Cluster expansion of a lattice gas on the two-sublattice honeycomb lattice: how to share the energy among clusters

The infinite two-sublattice honeycomb lattice consists of the integer points (x, y) with x − y ≡ 1 (type A) or 2 (type B) mod 3, with metric R² = x² + xy + y². Each site has an occupation n = 0 or 1, and H = Σ V nᵢnⱼ + Σ W nᵢnⱼnₖ − Σ μ nᵢ, counting each pair once, with couplings labelled by symmetry class. W₁ acts on every image of the triangle (1,0), (0,1), (0,2) (3/2 per site). W₂ acts on every image of the triangle (1,0), (2,0), (0,1) (3/2 per site).

class | R² | example | pairs per site
1 | 1 | (1,0) to (0,1), A–B | 3/2
2 | 3 | (1,0) to (0,2), A–A | 3/2

Bound the ground-state energy per site, E₀, for (V₁, V₂, W₁, W₂, μ) = (6, 1, 2, 3, 32), (4, 1, 1, −1, 11) and (6, 6, −1, 3, 26).

With spatial averages θ = ⟨n⟩, P = ⟨nᵢnⱼ⟩ and T = ⟨nᵢnⱼnₖ⟩, the energy per site is E = (3/2)V₁P₁ + (3/2)V₂P₂ + (3/2)W₁T₁ + (3/2)W₂T₂ − (1/2)μθ_A − (1/2)μθ_B. If a cluster's energy ε averages to E over its symmetry images, then E₀ ≥ min ε. Equal shares divide each coefficient by the number of such terms in the cluster. Optimized shares, from a linear program, move weight between terms that are congruent under the lattice's symmetries. Consistent marginals also allow differences of congruent products that are not in H, which average to zero too. Every bound is checked exactly on all states. The clusters need not be nested, and a site's letter also stands for its value.

sites | cluster | terms in θ_A, θ_B, P₁, P₂, T₁, T₂ | states up to symmetry
6 | a (1,0), b (2,0), c (0,1), d (2,1), e (0,2), f (1,2) | 3, 3, 6, 3, 3, 3 | 20
7 | a (0,−1), b (−2,0), c (−1,0), d (1,0), e (−1,1), f (0,1), g (0,2) | 5, 2, 6, 7, 6, 1 | 72
9 | a (3,−1), b (1,0), c (2,0), d (−1,1), e (0,1), f (2,1), g (0,2), k (1,2), l (1,3) | 6, 3, 9, 9, 9, 3 | 120
10 | a (2,−2), b (0,−1), c (1,−1), d (3,−1), e (1,0), f (2,0), g (−1,1), k (0,1), l (2,1), m (0,2) | 7, 3, 9, 12, 9, 3 | 208

The 6-site cluster can be checked by hand. The table below lists its states up to symmetry, with their sums of the terms in θ_A, θ_B, P₁, P₂, T₁, T₂, and their energies.
For (6, 1, 2, 3, 32), equal shares for (θ_A, θ_B, P₁, P₂, T₁, T₂) are (−16/3, −16/3, 3/2, 1/2, 1, 3/2), which gives ε₁ ≥ −107/6.
For (4, 1, 1, −1, 11), equal shares are (−11/6, −11/6, 1, 1/2, 1/2, −1/2), which gives ε₂ ≥ −35/6.
For (6, 6, −1, 3, 26), equal shares are (−13/3, −13/3, 3/2, 3, −1/2, 3/2), which gives ε₃ ≥ −13.

abcdef | sums of its terms | 6ε₁ | 6ε₂ | 6ε₃
000000 | 0, 0, 0, 0, 0, 0 | 0 | 0 | 0
000001 | 0, 1, 0, 0, 0, 0 | −32 | −11 | −26
000010 | 1, 0, 0, 0, 0, 0 | −32 | −11 | −26
000011 | 1, 1, 1, 0, 0, 0 | −55 | −16 | −43
000110 | 2, 0, 0, 1, 0, 0 | −61 | −19 | −34
000111 | 2, 1, 2, 1, 1, 0 | −69 | −15 | −45
001001 | 0, 2, 0, 0, 0, 0 | −64 | −22 | −52
001011 | 1, 2, 2, 0, 0, 1 | −69 | −24 | −51
001100 | 1, 1, 0, 0, 0, 0 | −64 | −22 | −52
001101 | 1, 2, 1, 0, 0, 0 | −87 | −27 | −69
001110 | 2, 1, 1, 1, 0, 0 | −84 | −24 | −51
001111 | 2, 2, 3, 1, 1, 1 | −83 | −23 | −53
011001 | 0, 3, 0, 0, 0, 0 | −96 | −33 | −78
011011 | 1, 3, 2, 0, 0, 1 | −101 | −35 | −77
011110 | 2, 2, 2, 1, 0, 0 | −107 | −29 | −68
011111 | 2, 3, 4, 1, 1, 2 | −97 | −31 | −61
100110 | 3, 0, 0, 3, 0, 0 | −87 | −24 | −24
100111 | 3, 1, 2, 3, 1, 0 | −95 | −20 | −35
101111 | 3, 2, 4, 3, 2, 1 | −94 | −19 | −37
111111 | 3, 3, 6, 3, 3, 3 | −84 | −21 | −30

For (6, 1, 2, 3, 32), take vacancies only where 4x − y ≡ 1, 4, 7, 14, 16 mod 21 (14-site √7×√7 cell). Its moments (θ_A, θ_B, P₁, P₂, T₁, T₂) are (3/7, 6/7, 2/7, 1/7, 0, 1/7), so E₀ ≤ −120/7. The table gives a lowest state of each cluster under equal shares, and its lower bounds. Gaps, in brackets, are relative to the ordering energy (a uniformly random configuration’s energy minus this one’s), −199/16 + 120/7 = 527/112. Consistent marginals gain nothing over optimized shares on these clusters. An entry “same” repeats the bound to its left.

sites | lowest state | equal | optimized
6 | 011110 | −107/6 (15%) | same
7 | 1111011 | −1481/70 (85%) | −139/8 (4.9%)
9 | 101110011 | −21 (82%) | −139/8 (4.9%)
10 | 1111011111 | −615/28 (102%) | −120/7

So E₀ = −120/7. On 7 sites equal shares pick 1111011, which, averaged over the cluster's symmetries, gives ⟨ce⟩ = 0 but ⟨bc⟩ = 1, although these are congruent.

For (4, 1, 1, −1, 11), take vacancies only at (1,0), (0,2), with periods (3,0), (0,3) (6-site √3×√3 cell). Its moments are (1/3, 1, 1/3, 0, 0, 1/3), so E₀ ≤ −35/6. Gaps, in brackets, are relative to the ordering energy, −29/8 + 35/6 = 53/24. Consistent marginals gain nothing over optimized shares on these clusters.

sites | lowest state | equal | optimized
6 | 011011 | −35/6 | same
7 | 0010110 | −61/10 (12%) | −35/6
9 | 101110011 | −25/4 (19%) | −35/6
10 | 0111010101 | −41/7 (1.1%) | −35/6

So E₀ = −35/6.

For (6, 6, −1, 3, 26), take vacancies on type A and particles on type B. Its moments are (0, 1, 0, 0, 0, 0), so E₀ ≤ −13. Gaps, in brackets, are relative to the ordering energy, −65/8 + 13 = 39/8. Consistent marginals gain nothing over optimized shares on these clusters.

sites | lowest state | equal | optimized
6 | 011001 | −13 | same
7 | 0111011 | −2137/140 (46%) | −13
9 | 101110011 | −33/2 (72%) | −13
10 | 0111010101 | −109/7 (53%) | −13

So E₀ = −13.

The linear programs for the two largest clusters took 0.06 s on 9 sites and 0.1 s on 10 sites.